Testing ten moments of two boson modes

The a are boson annihilation operators. Does any state have these means?
  (a) ⟨a₂⟩ = −0.4, ⟨a₁a₂⟩ = −0.2, ⟨a₁a₂²⟩ = 0, ⟨a₁a₂³⟩ = 0, ⟨a₁†a₁⟩ = 0.45, ⟨a₂†a₂⟩ = 1.05, ⟨a₂†a₂²⟩ = −0.2, ⟨a₁†a₁a₂⟩ = −0.1, ⟨a₂†²a₂²⟩ = 0.8, ⟨a₁†a₂†a₁a₂⟩ = 0.2
  (b) ⟨a₂⟩ = 0.2, ⟨a₁a₂⟩ = 0.4, ⟨a₁a₂²⟩ = −0.1, ⟨a₁a₂³⟩ = −0.4, ⟨a₁†a₁⟩ = 0.6, ⟨a₂†a₂⟩ = 0.6, ⟨a₂†a₂²⟩ = 0.2, ⟨a₁†a₁a₂⟩ = 0.2, ⟨a₂†²a₂²⟩ = 0, ⟨a₁†a₂†a₁a₂⟩ = 0.1
  (c) ⟨a₂⟩ = −0.22, ⟨a₁a₂⟩ = −0.2, ⟨a₁a₂²⟩ = −0.4, ⟨a₁a₂³⟩ = −0.4, ⟨a₁†a₁⟩ = 1.6, ⟨a₂†a₂⟩ = 0.9, ⟨a₂†a₂²⟩ = 0.48, ⟨a₁†a₁a₂⟩ = −0.7, ⟨a₂†²a₂²⟩ = 0.66, ⟨a₁†a₂†a₁a₂⟩ = 0.4
  (d) ⟨a₂⟩ = 0.1, ⟨a₁a₂⟩ = −0.7, ⟨a₁a₂²⟩ = −0.3, ⟨a₁a₂³⟩ = 0.1, ⟨a₁†a₁⟩ = 1.75, ⟨a₂†a₂⟩ = 0.2, ⟨a₂†a₂²⟩ = −0.4, ⟨a₁†a₁a₂⟩ = −0.2, ⟨a₂†²a₂²⟩ = 0.4, ⟨a₁†a₂†a₁a₂⟩ = 0.15

(a) For A = x₁·a₁ + x₂·a₂† + x₃·a₁a₂ + x₄·a₂†² with real x, every state has ⟨A†A⟩ = xᵀMx ≥ 0. Here Mᵢⱼ is the real part of ⟨Oᵢ†Oⱼ⟩, for the operators O in A. The given means are real, so the adjoint of each operator has the same mean:
  M₁₁ = ⟨a₁†a₁⟩; M₁₂ = ⟨a₁a₂⟩; M₁₃ = ⟨a₁†a₁a₂⟩; M₁₄ = ⟨a₁a₂²⟩
  M₂₂ = 1 + ⟨a₂†a₂⟩; M₂₃ = ⟨a₁a₂²⟩; M₂₄ = 2⟨a₂⟩ + ⟨a₂†a₂²⟩
  M₃₃ = ⟨a₁†a₂†a₁a₂⟩; M₃₄ = ⟨a₁a₂³⟩
  M₄₄ = 2 + 4⟨a₂†a₂⟩ + ⟨a₂†²a₂²⟩
With the given numbers, M = [[0.45, −0.2, −0.1, 0], [−0.2, 2.05, 0, −1], [−0.1, 0, 0.2, 0], [0, −1, 0, 7]]. No principal 2 × 2 minor is negative. Completing squares,
  20xᵀMx = (−x₁ + 2x₃)² + 2(2x₁ − x₂)² + (20/7)(−x₂ + 7x₄)² + (253/7)x₂².

No square has a negative coefficient, which proves nothing by itself. But the means are those of (2 + a₁† − a₂† − 2a₁†a₂† + a₁†² + 2a₂†²)|0⟩, of squared norm 20.

(b) With the given numbers, M = [[0.6, 0.4, 0.2, −0.1], [0.4, 1.6, −0.1, 0.6], [0.2, −0.1, 0.1, −0.4], [−0.1, 0.6, −0.4, 4.4]]. Completing squares,
  10xᵀMx = (2x₁ − x₂ + x₃ − 4x₄)² + (1/2)(2x₁ + 6x₂ + 7x₄)² + (1/14)(−38x₂ + 7x₄)² − (743/7)x₂².

The squared forms are independent, so a negative coefficient makes xᵀMx negative for some x, and no state has these means. For example, A = 2a₁ − a₂† − 5a₁a₂ demands 1 − 4⟨a₁a₂⟩ + 4⟨a₁†a₁⟩ + ⟨a₂†a₂⟩ + 10⟨a₁a₂²⟩ − 20⟨a₁†a₁a₂⟩ + 25⟨a₁†a₂†a₁a₂⟩ ≥ 0, but 1 − 4·0.4 + 4·0.6 + 0.6 + 10·(−0.1) − 20·0.2 + 25·0.1 = −0.1.

(c) With the given numbers, M = [[1.6, −0.2, −0.7, −0.4], [−0.2, 1.9, −0.4, 0.04], [−0.7, −0.4, 0.4, −0.4], [−0.4, 0.04, −0.4, 6.26]]. Completing squares,
  50xᵀMx = (5/4)(−7x₁ − 4x₂ + 4x₃ − 4x₄)² + (1/12)(15x₁ − 36x₂ − 44x₄)² + (5/237)(−90x₂ + 79x₄)² − (16107/79)x₂².

No state has these means: A = 2a₁ + a₂† + 4a₁a₂ demands 1 + 4⟨a₁a₂⟩ + 4⟨a₁†a₁⟩ + ⟨a₂†a₂⟩ + 8⟨a₁a₂²⟩ + 16⟨a₁†a₁a₂⟩ + 16⟨a₁†a₂†a₁a₂⟩ ≥ 0, but 1 + 4·(−0.2) + 4·1.6 + 0.9 + 8·(−0.4) + 16·(−0.7) + 16·0.4 = −0.5.

(d) With the given numbers, M = [[1.75, −0.7, −0.2, −0.3], [−0.7, 1.2, −0.3, −0.2], [−0.2, −0.3, 0.15, 0.1], [−0.3, −0.2, 0.1, 3.2]]. Completing squares,
  20xᵀMx = (1/3)(−4x₁ − 6x₂ + 3x₃ + 2x₄)² + (1/3)(−11x₁ + 6x₂)² + (1/141)(−5x₁ + 94x₄)² − (1529/141)x₁².

No state has these means: A = a₁ + a₂† + 3a₁a₂ demands 1 + 2⟨a₁a₂⟩ + ⟨a₁†a₁⟩ + ⟨a₂†a₂⟩ + 6⟨a₁a₂²⟩ + 6⟨a₁†a₁a₂⟩ + 9⟨a₁†a₂†a₁a₂⟩ ≥ 0, but 1 + 2·(−0.7) + 1.75 + 0.2 + 6·(−0.3) + 6·(−0.2) + 9·0.15 = −0.1.